Exactly solvable pieces for the spin-1 Heisenberg model on the frustrated bilayer square lattice, J = (1/2, 1, 1)

Spins 1 sit on the infinite frustrated bilayer square lattice. Its 2D cell has two sites (A1, A2), and A1(1,0) is A1 shifted by (1,0) cells. Each cell's nine bonds form three symmetry classes:
class 1, J₁ = 1/2: A1–A1(1,0), A1–A1(0,1), A2–A2(1,0), A2–A2(0,1) (in a layer, making separate nets)
class 2, J₂ = 1: A1–A2 (rungs, making dimers)
class 3, J₃ = 1: A1–A2(1,0), A1–A2(−1,0), A1–A2(0,1), A1–A2(0,−1) (diagonals between the layers, making separate nets)
H = Σ J Sᵢ·Sⱼ counts each bond once, with ħ = 1. Bound the ground-state energy per site, e.

Decimal bounds are rounded outwards (lower ones down, upper ones up). Gaps and percentages come from the printed numbers.

Let cₖ be the mean of ⟨S·S⟩ over class k. The classes have 2, 1/2 and 2 bonds per site, so e = c₁ + (1/2)c₂ + 2c₃. An operator inequality on a small piece, averaged over its symmetry copies, constrains c₁, c₂ and c₃ in any state. Minimizing e under such constraints gives a lower bound. A piece's sites are numbered as listed, and a sum of spins shares its letter with its quantum number.

Single bonds allow −2 ≤ c₁, c₂, c₃ ≤ 1, so e ≥ −7, with the optimum c = (−2, −2, −2).

Stars.
(a) On the five-arm star {A1, A2, A2(1,0), A2(−1,0), A2(0,1), A2(0,−1)}, K = S₂+…+S₆ and T = S₁+K give S₁·K = (1/2)T(T+1) − (1/2)K(K+1) − 1, with minimum −6 at (K, T) = (5, 4) (next −5 at (4, 3), then −4 at (3, 2)). Its bonds 1–2 (class 2) and 1–3, 1–4, 1–5, 1–6 (class 3) give c₂ + 4c₃ ≥ −6, which the last optimum's −10 violates.
(b) On the nine-arm star {A1, A2, A1(1,0), A1(−1,0), A1(0,1), A1(0,−1), A2(1,0), A2(−1,0), A2(0,1), A2(0,−1)}, K = S₂+…+S₁₀ and T = S₁+K give S₁·K = (1/2)T(T+1) − (1/2)K(K+1) − 1, with minimum −10 at (K, T) = (9, 8) (next −9 at (8, 7), then −8 at (7, 6)). Its bonds 1–3, 1–4, 1–5, 1–6 (class 1), 1–2 (class 2) and 1–7, 1–8, 1–9, 1–10 (class 3) give 4c₁ + c₂ + 4c₃ ≥ −10, which the last optimum's −18 violates.
By (a) and (b), e = (1/4)(c₂ + 4c₃) + (1/4)(4c₁ + c₂ + 4c₃) ≥ −3/2 − 5/2 = −4, now at c = (−1, −1, −5/4).

Simplices.
(c) On the tetrahedron {A1, A2, A1(1,0), A2(1,0)}, T = S₁+S₂+S₃+S₄ gives S₁·S₂ + S₁·S₃ + S₁·S₄ + S₂·S₃ + S₂·S₄ + S₃·S₄ = (1/2)T(T+1) − 4, with minimum −4 at T = 0 (next −3 at 1, then −1 at 2). Its bonds 1–3, 2–4 (class 1), 1–2, 3–4 (class 2) and 1–4, 2–3 (class 3) give 2c₁ + 2c₂ + 2c₃ ≥ −4, which the last optimum's −13/2 violates.
The new optimum also rests on pieces of an earlier kind.
(d) On the four-arm star {A1, A2(1,0), A2(−1,0), A2(0,1), A2(0,−1)}, K = S₂+S₃+S₄+S₅ and T = S₁+K give S₁·K = (1/2)T(T+1) − (1/2)K(K+1) − 1, with minimum −5 at (K, T) = (4, 3) (next −4 at (3, 2), then −3 at (2, 1)). Its four bonds of class 3 give 4c₃ ≥ −5, which the last optimum's −5 just meets.
(e) On the eight-arm star {A1, A1(1,0), A1(−1,0), A1(0,1), A1(0,−1), A2(1,0), A2(−1,0), A2(0,1), A2(0,−1)}, K = S₂+…+S₉ and T = S₁+K give S₁·K = (1/2)T(T+1) − (1/2)K(K+1) − 1, with minimum −9 at (K, T) = (8, 7) (next −8 at (7, 6), then −7 at (6, 5)). Its bonds 1–2, 1–3, 1–4, 1–5 (class 1) and 1–6, 1–7, 1–8, 1–9 (class 3) give 4c₁ + 4c₃ ≥ −9, which the last optimum's −9 just meets.
By (d), (e) and (c), e = (1/4)(4c₃) + (1/8)(4c₁ + 4c₃) + (1/4)(2c₁ + 2c₂ + 2c₃) ≥ −5/4 − 9/8 − 1 = −27/8, now at c = (−1, 1/4, −5/4).

Complete multipartite pieces gain nothing, as c = (−1, 1/4, −5/4) still satisfies all 9 inequalities kept for these pieces, which aren't listed here.

Pieces with weighted inner bonds.
(f) On the four-triangle windmill {A1, A1(1,0), A2(1,0), A1(−1,0), A2(−1,0), A1(0,1), A2(0,1), A1(0,−1), A2(0,−1)}, K = S₂+S₃, L = S₄+S₅, M = S₆+S₇, N = S₈+S₉, P = K+L+M+N and T = S₁+P give 2S₁·P + S₈·S₉ + S₆·S₇ + S₄·S₅ + S₂·S₃ = T(T+1) − P(P+1) + (1/2)N(N+1) + (1/2)M(M+1) + (1/2)L(L+1) + (1/2)K(K+1) − 10, with minimum −14 at (K, L, M, N, P, T) = (1, 1, 1, 1, 4, 3), (1, 1, 1, 2, 5, 4), (1, 1, 2, 2, 6, 5), (1, 2, 2, 2, 7, 6) and (2, 2, 2, 2, 8, 7) (next −13), up to swapping like groups of sites. Its four class-1, four class-2 and four class-3 bonds, counted with their weights, give 8c₁ + 4c₂ + 8c₃ ≥ −14, which the last optimum's −17 violates.
By (d) and (f), e = (1/4)(4c₃) + (1/8)(8c₁ + 4c₂ + 8c₃) ≥ −5/4 − 7/4 = −3, now at c = (−3/4, 1/2, −5/4).

Trial states give upper bounds.
Put the whole cell up, reversing with each step along the first or second axis. Then 4 of 4, 0 of 1 and 4 of 4 bonds are antiparallel, so c = (−1, 1, −1) and e ≤ −5/2 = −2.5.
On each antiparallel bond of class 3, with i up and j down, now apply exp(−2iθ SˣᵢSʸⱼ), and write s = sin θ, u = cos θ. These gates commute, and a partner of spin S shortens a site's mean spin by u^(2S). Summing 2S over a site's partners gives m = 8. With g = uᵐ⁻¹, a gated bond's ⟨S·S⟩ is multiplied by gᵢgⱼ + s(gᵢ + gⱼ), and any other's by u^(2S) for each partner that its ends don't share:
  c₁ = −u¹⁶
  c₂ = u¹⁶
  c₃ = −u¹⁴ − 2su⁷
At s = 0.11, c ≈ (−0.9072, 0.9072, −1.1291) and e ≤ −2.7118.

Each row keeps the pieces above it, except in the last column. Gaps run from the exact fractions above to the −2.7118 of the gated state, relative to its magnitude.
pieces added | inequalities kept for these pieces (the strongest for each left side) | e ≥ | gap | e ≥ from these and single bonds
single bonds | 6 | −7.0000 | 158% | −7.0000
stars | 19 | −4.0000 | 48% | −4.0000
simplices | 1 | −3.3750 | 24% | −4.5000
complete multipartite pieces | 9 | −3.3750 | 24% | −4.5000
pieces with weighted inner bonds | 151 | −3.0000 | 11% | −3.0834
The last column also rests on:
  2c₂ + 2c₃ ≥ −6, from equal weights on the square {A1, A1(1,0), A2, A2(1,0)} (opposite corners first)
  4c₃ ≥ −6, from equal weights on the square {A1, A1(1,1), A2(1,0), A2(0,1)} (opposite corners first)
  8c₁ + 8c₃ ≥ −18, from equal weights on the complete bipartite graph of 2 + 8 sites {A1, A2, A1(1,0), A1(−1,0), A1(0,1), A1(0,−1), A2(1,0), A2(−1,0), A2(0,1), A2(0,−1)}
  4c₁ + 4c₂ + 16c₃ ≥ −21, from weights 4 (1–2, 1–3, 1–4, 1–5, 1–6) and 1 (2–3, 2–4, 2–5, 2–6) on the 6-site piece {A1, A2, A2(1,0), A2(−1,0), A2(0,1), A2(0,−1)}
  for simplices, e = (1/2)(−c₂) + c₃ + (1/2)(2c₁ + 2c₂ + 2c₃) ≥ −1/2 − 2 − 2 = −9/2
  for complete multipartite pieces, e = (1/4)(2c₂ + 2c₃) + (1/8)(4c₃) + (1/8)(8c₁ + 8c₃) ≥ −3/2 − 3/4 − 9/4 = −9/2
  for pieces with weighted inner bonds, e = (1/6)(−c₂) + (1/12)(4c₁ + 4c₂ + 16c₃) + (1/12)(8c₁ + 4c₂ + 8c₃) ≥ −1/6 − 7/4 − 7/6 = −37/12
Of the inequalities kept in all rows together, 170 aren't printed above, as no bound in the table needs them.

So −3.0000 ≤ e ≤ −2.7118. The gated state leaves slack 0.4836 in (d) and 1.3384 in (f). Multiplied by 1/4 and 1/8, that is 42% and 58% of the gap of 0.2882. With e ≤ −2.7118, single bonds and the lettered inequalities force −1.289 ≤ c₁ ≤ 0.289; c₂ ≥ −1.051; −1.250 ≤ c₃ ≤ −0.961.

Varying J₃ alone also uses:
  16c₁ + 4c₂ + 4c₃ ≥ −21, from weights 4 (1–2, 1–3, 1–4, 1–5, 1–6) and 1 (2–3, 2–4, 2–5, 2–6) on the 6-site piece {A1, A2, A1(1,0), A1(−1,0), A1(0,1), A1(0,−1)}
  20c₁ + 5c₂ + 4c₃ ≥ −26, from weights 5 (1–2, 1–3, 1–4, 1–5, 1–6) and 1 (2–3, 2–4, 2–5, 2–6) on the 6-site piece {A1, A2, A1(1,0), A1(−1,0), A1(0,1), A1(0,−1)}
  24c₁ + 20c₂ + 24c₃ ≥ −40, from weights 5 (1–2, 3–4, 5–6, 7–8) and 3 (1–5, 1–6, 1–7, 1–8, 2–5, 2–6, 2–7, 2–8, 3–5, 3–6, 3–7, 3–8, 4–5, 4–6, 4–7, 4–8) on the 8-site piece {A1, A2, A1(1,1), A2(1,1), A1(1,0), A2(1,0), A1(0,1), A2(0,1)}
The bound is then a broken line:
J₃ | optimal c | e ≥
0 to 19/70 | (−1, −2, 1) | −2 + 2J₃
19/70 to 2/7 | (−33/28, −2/7, −1/4) | −37/28 − (1/2)J₃
2/7 to 1/2 | (−29/24, 1/4, −2/3) | −13/12 − (4/3)J₃
1/2 to 2 | (−3/4, 1/2, −5/4) | −1/2 − (5/2)J₃